Cutting heptazethrene into fragments: lower bounds in the Hubbard model

The molecule is C₂₈H₁₆, with the SMILES c1cc2cccc3c4cc5cc6cccc7cccc(c5cc4cc(c1)c23)c76. Its 28 carbons, numbered in that order, have one π orbital each, and the 34 bonds are 1–2–…–26, 1–26, 3–27, 7–27, 8–23, 10–21, 12–28, 16–28, 20–28 and 25–27. The Hamiltonian is H = −Σ tᵢⱼhᵢⱼ + U Σ nᵢ↑nᵢ↓, where hᵢⱼ = Σσ (c†ᵢσ cⱼσ + h.c.) hops along a bond. The hopping tᵢⱼ is 1.1 on 8–9, 10–11, 21–22 and 23–24, 0.9 on 7–8, 8–23, 9–10, 10–21, 11–12, 20–21, 22–23 and 24–25, and 1 on the other bonds, with U = 8.

We bound E₀, the lowest energy of this finite lattice model with 28 π electrons, using interacting pieces of at most six atoms.

Bounds are rounded outwards (lower ones down, upper ones up). Gaps and percentages come from the printed numbers.

From above, the best determinant found, which breaks spin symmetry with |n↑ − n↓| up to 0.94, gives −8.146 and a matrix-product state of bond dimension 300 gives E₀ ≤ −10.472, with a hopping energy of −20.0. For a lower bound, put xᵢ = nᵢ − 1 and qᵢ = xᵢ²/2. Since Σxᵢ = 0, the on-site terms equal 8Σqᵢ. If H is cut into pieces, E₀ is at least the sum of their lowest eigenvalues, each taken over all electron numbers N and spins S (Anderson's bound).

Start with the bonds. Each term is shared equally among those of the 34 pieces that contain it. Like pieces share a row.

piece | how many | N, S | energy ≥
−h₁₂ + 4(q₁ + q₂) | 8 | 2, 0 | −0.82843
−h₂₃ + 4q₂ + (8/3)q₃ | 8 | 2, 0 | −0.93675
−h₃,₂₇ + (8/3)(q₃ + q₂₇) | 6 | 2, 0 | −1.07037
−0.9h₇₈ + (8/3)(q₇ + q₈) | 4 | 2, 0 | −0.90671
−1.1h₈₉ + (8/3)q₈ + 4q₉ | 4 | 2, 0 | −1.09337
−0.9h₉,₁₀ + 4q₉ + (8/3)q₁₀ | 4 | 2, 0 | −0.78645

So E₀ ≥ −8×0.82843 − 8×0.93675 − 6×1.07037 − 4×0.90671 − 4×1.09337 − 4×0.78645 = −31.68978. The pieces' ground states disagree: ⟨q₁₂⟩ is 0.080 in {11, 12} but 0.111 in {12, 28} (the symmetry-averaged trial state has 0.046). Moving a little of a term to the piece where it contributes the higher energy raises the sum.

The next table tunes the shares, then adds a free-electron piece that spans the whole graph (its minimum is −Σ|one-electron levels|), and then lets overlapping pieces trade terms Sᵢ·Sⱼ, xᵢxⱼ and longer hops that cancel in the sum.

pieces | how many | atoms in each | equal | tuned | free piece | trades | gap/hopping energy | seconds
bonds | 34 | 2 | −31.69 | −31.48 | −27.67 | −27.67 | 86% | 4.4
stars (an atom and its neighbours) | 28 | 3–4 | −17.47 | −13.53 | −13.53 | −13.31 | 14% | 7.8
connected triples | 52 | 3 | −19.74 | −16.48 | −16.48 | −16.45 | 30% | 12
hexagons | 7 | 6 | −14.16 | −14.02 | −14.02 | −14.01 | 18% | 12
connected sets of four | 92 | 4 | −19.06 | −13.06 | −13.06 | −12.56 | 10% | 100
bonds with all their neighbours | 34 | 4–6 | −16.52 | −12.27 | −12.27 | −11.88 | 7.0% | 72

For the bonds with all their neighbours, the three steps remove 70%, 0% and 6% of the equal shares' gap. The stars end above the hexagons, although the latter have up to six atoms.

Here is a whole certificate on the stars, with the shares from the column “tuned” rounded. Copies are images under the twofold symmetry of H. A piece's slack is its mean in the symmetry-averaged trial state less its bound.

piece | copies | N, S | energy ≥ | slack
−0.4(h₁₂ + h₂₃) + 0.8q₁ + 5.8q₂ − 0.1q₃ | 2 | 3, 1/2 | −0.330 | 0.073
−0.6h₁₂ − 0.5h₁,₂₆ + 6.4q₁ + 0.9q₂ + 0.8q₂₆ | 2 | 3, 1/2 | −0.502 | 0.095
−0.5h₁,₂₆ − 0.4h₂₅,₂₆ + 0.8q₁ − 0.1q₂₅ + 5.9q₂₆ | 2 | 2, 0 or 4, 0 | −0.416 | 0.098
−0.6(h₂₃ + h₃₄) − 0.5h₃,₂₇ + 1.3(q₂ + q₄) + 7.9q₃ − 0.1q₂₇ | 2 | 4, 1 | −0.630 | 0.152
−0.4(h₃₄ + h₄₅) − 0.1q₃ + 5.6q₄ + 0.8q₅ | 2 | 3, 1/2 | −0.340 | 0.075
−0.5(h₃,₂₇ + h₇,₂₇ + h₂₅,₂₇) + 0.3(q₃ + q₂₅) + 0.5q₇ + 7.7q₂₇ | 2 | 4, 1 | −0.568 | 0.160
−0.6h₄₅ − 0.5h₅₆ + 1.1q₄ + 6.3q₅ + 0.5q₆ | 2 | 3, 1/2 | −0.509 | 0.095
−0.5h₅₆ − 0.4h₆₇ + 0.9q₅ + 6.2q₆ − 0.1q₇ | 2 | 2, 0 or 4, 0 | −0.395 | 0.092
−0.6h₆₇ − 0.4h₇₈ − 0.5h₇,₂₇ + 1.3q₆ + 7.5q₇ − 0.1q₈ + 0.5q₂₇ | 2 | 3, 1/2 or 5, 1/2 | −0.568 | 0.156
−0.5h₇₈ − 0.7h₈₉ − 0.4h₈,₂₃ + 0.1q₇ + 7.6q₈ + 2.3q₉ | 2 | 4, 1 | −0.601 | 0.119
−0.4h₈₉ − 0.3h₉,₁₀ + 0.6q₈ + 4.7q₉ − 0.1q₁₀ | 2 | 2, 0 or 4, 0 | −0.337 | 0.087
−0.5h₈,₂₃ − 0.6h₂₂,₂₃ − 0.8h₂₃,₂₄ − 0.1q₈ + q₂₂ + 7.6q₂₃ + 2.2q₂₄ | 2 | 3, 1/2 or 5, 1/2 | −0.784 | 0.168
−0.3(h₁₀,₁₁ + h₁₁,₁₂) + 0.5q₁₀ + 4.5q₁₁ − 0.1q₁₂ | 2 | 2, 0 or 4, 0 | −0.252 | 0.074
−0.6(h₁₁,₁₂ + h₁₂,₁₃) − 0.5h₁₂,₂₈ + 1.3(q₁₁ + q₁₃) + 7.9q₁₂ − 0.1q₂₈ | 2 | 4, 1 | −0.630 | 0.181

So E₀ ≥ −2×0.330 − 2×0.502 − 2×0.416 − 2×0.630 − 2×0.340 − 2×0.568 − 2×0.509 − 2×0.395 − 2×0.568 − 2×0.601 − 2×0.337 − 2×0.784 − 2×0.252 − 2×0.630 = −13.724. The slacks of all copies add up to 3.250, which is this certificate's gap up to rounding, and 11% of that lies in the piece on {11, 12, 13, 28} and its image. The best entry in the table of all the cuts gives −11.88 ≤ E₀ ≤ −10.472.